Bounds from concavity in the symmetric periodic Anderson model on the square lattice at n = 2

Spin-½ electrons move on an infinite two-dimensional lattice. Each site i also has a second orbital, labelled i′. The bond vectors, in the lattice basis, are (1,0), (0,1). Each site has four bonds.

  H = −Σ_bonds t T_ij + Σ_sites [(U₂/2) q_i′² − v T_ii′],

with T_ij = Σ_σ (c†_iσ c_jσ + h.c.) and q_i = n_i − 1. Here t = 1, U₂ = 2 and v = 1.5. There are n = 2 electrons per site, and e is the ground-state energy per site. What do energy bounds at other values of U₂ prove about w = ⟨∂H/∂U₂⟩ per site, in any ground state at U₂ = 2?

Bounds on e and w are rounded outwards (lower ones down, upper ones up), and a tiny safety margin can shift even round values. Gaps come from the printed numbers.

Here w = 0.5⟨q_i′²⟩, averaged over equivalent terms. The ground state at U₂ = 2 is a trial state at any other U₂, so e(U₂) ≤ e(2) + (U₂ − 2)w. A lower bound at a larger U₂ therefore limits w from below, and one at a smaller U₂ from above.

Lower bounds come from Anderson's argument. In a symmetry-averaged state equivalent terms have equal means, so one cell of H has the same mean as any cluster operator h with the same total coefficient for each type of term. That mean is at least the lowest level of h over all particle numbers. The coefficients are optimized on the sites 00 01, and then on 00 01 02 11, there with T_ij and S_i·S_j allowed on further pairs (S_i the spin at i), in 11 s a point. Sites are named by position, so 10 is the site at (1,0). Upper bounds are from mean-field states or strips in matrix-product states of bond dimension up to 64. The gap between the two is given relative to the energy that the upper bound gains over uncorrelated sites, filled at random so as to minimize just the on-site terms.

At U₂ = 2, with sites numbered from 1 as listed, the coefficients on two sites round to
  h = −1.5(T_11′ + T_22′)/2 − 2 T_12 + (q_1′² + q_2′²)/2.
With 0, 1, 2, … electrons the lowest levels are about 1.00, −1.31, −3.61, −4.27, −4.649, −4.27, −3.61, −1.31, 1.00. The proved minimum gives e ≥ −4.6487 ≥ −4.649.

At U₂ = 4, the coefficients on two sites round to
  h = −1.5(T_11′ + T_22′)/2 − 2 T_12 + 2(q_1′² + q_2′²)/2.
The levels are about 2.00, −0.40, −2.77, −3.85, −4.483, −3.85, −2.77, −0.40, 2.00. The proved minimum gives e ≥ −4.4826 ≥ −4.483.

The table's other lower bounds, including all those on 4 sites, come from separate certificates that are not shown. Unless stated otherwise, what follows uses the better lower bound in each row.
U₂ | lower bound, 2 sites | lower bound, 4 sites | upper bound | uncorrelated sites | gap
0 | −5.001 | −3.786 | – | – | –
0.5 | −4.886 | −3.678 | – | – | –
1 | −4.791 | −3.577 | −3.307 | −2.760 | 49%
1.5 | −4.713 | −3.485 | – | – | –
2 | −4.649 | −3.400 | −3.057 | −2.541 | 66%
3 | −4.552 | −3.252 | – | – | –
4 | −4.483 | −3.130 | −2.628 | −2.162 | 108%
6 | −4.390 | −2.941 | – | – | –
8 | −4.329 | −2.812 | – | – | –

The chords from U₂ = 2 are:
  to 0: w ≤ (−3.057 + 3.786)/2 ≤ 0.365
  to 0.5: w ≤ (−3.057 + 3.678)/1.5 ≤ 0.414
  to 1: w ≤ (−3.057 + 3.577) ≤ 0.520
  to 1.5: w ≤ (−3.057 + 3.485)/0.5 ≤ 0.856
  to 3: w ≥ (−3.252 + 3.057) ≥ −0.195
  to 4: w ≥ (−3.130 + 3.057)/2 ≥ −0.037
  to 6: w ≥ (−2.941 + 3.057)/4 ≥ 0.029
  to 8: w ≥ (−2.812 + 3.057)/6 ≥ 0.040
So 0.040 ≤ w ≤ 0.365, from U₂ = 8 and 0. The trial state has 0.250 (uncertified). With two sites the range is −0.212 to 0.972. The short chord to 3 is not the best, and over so small a step the gap 0.343 amounts to 0.34 in w.

At U₂ = 1 the best chords go to 6 and 0: w ≥ (−2.941 + 3.307)/5 ≥ 0.073 and w ≤ (−3.307 + 3.786) ≤ 0.479, against 0.250 in the trial state.
At U₂ = 4 the best chords go to 8 and 0: w ≥ (−2.812 + 2.628)/4 ≥ −0.046 and w ≤ (−2.628 + 3.786)/4 ≤ 0.290, against 0.155 in the trial state.
These two ranges overlap, so they do not prove that w changes at all. Concavity also fills in the table: e(2.5) is at least the average of −3.400 and −3.252, so at least −3.326, and at most −3.057 + 0.5 × (0.365) ≤ −2.874.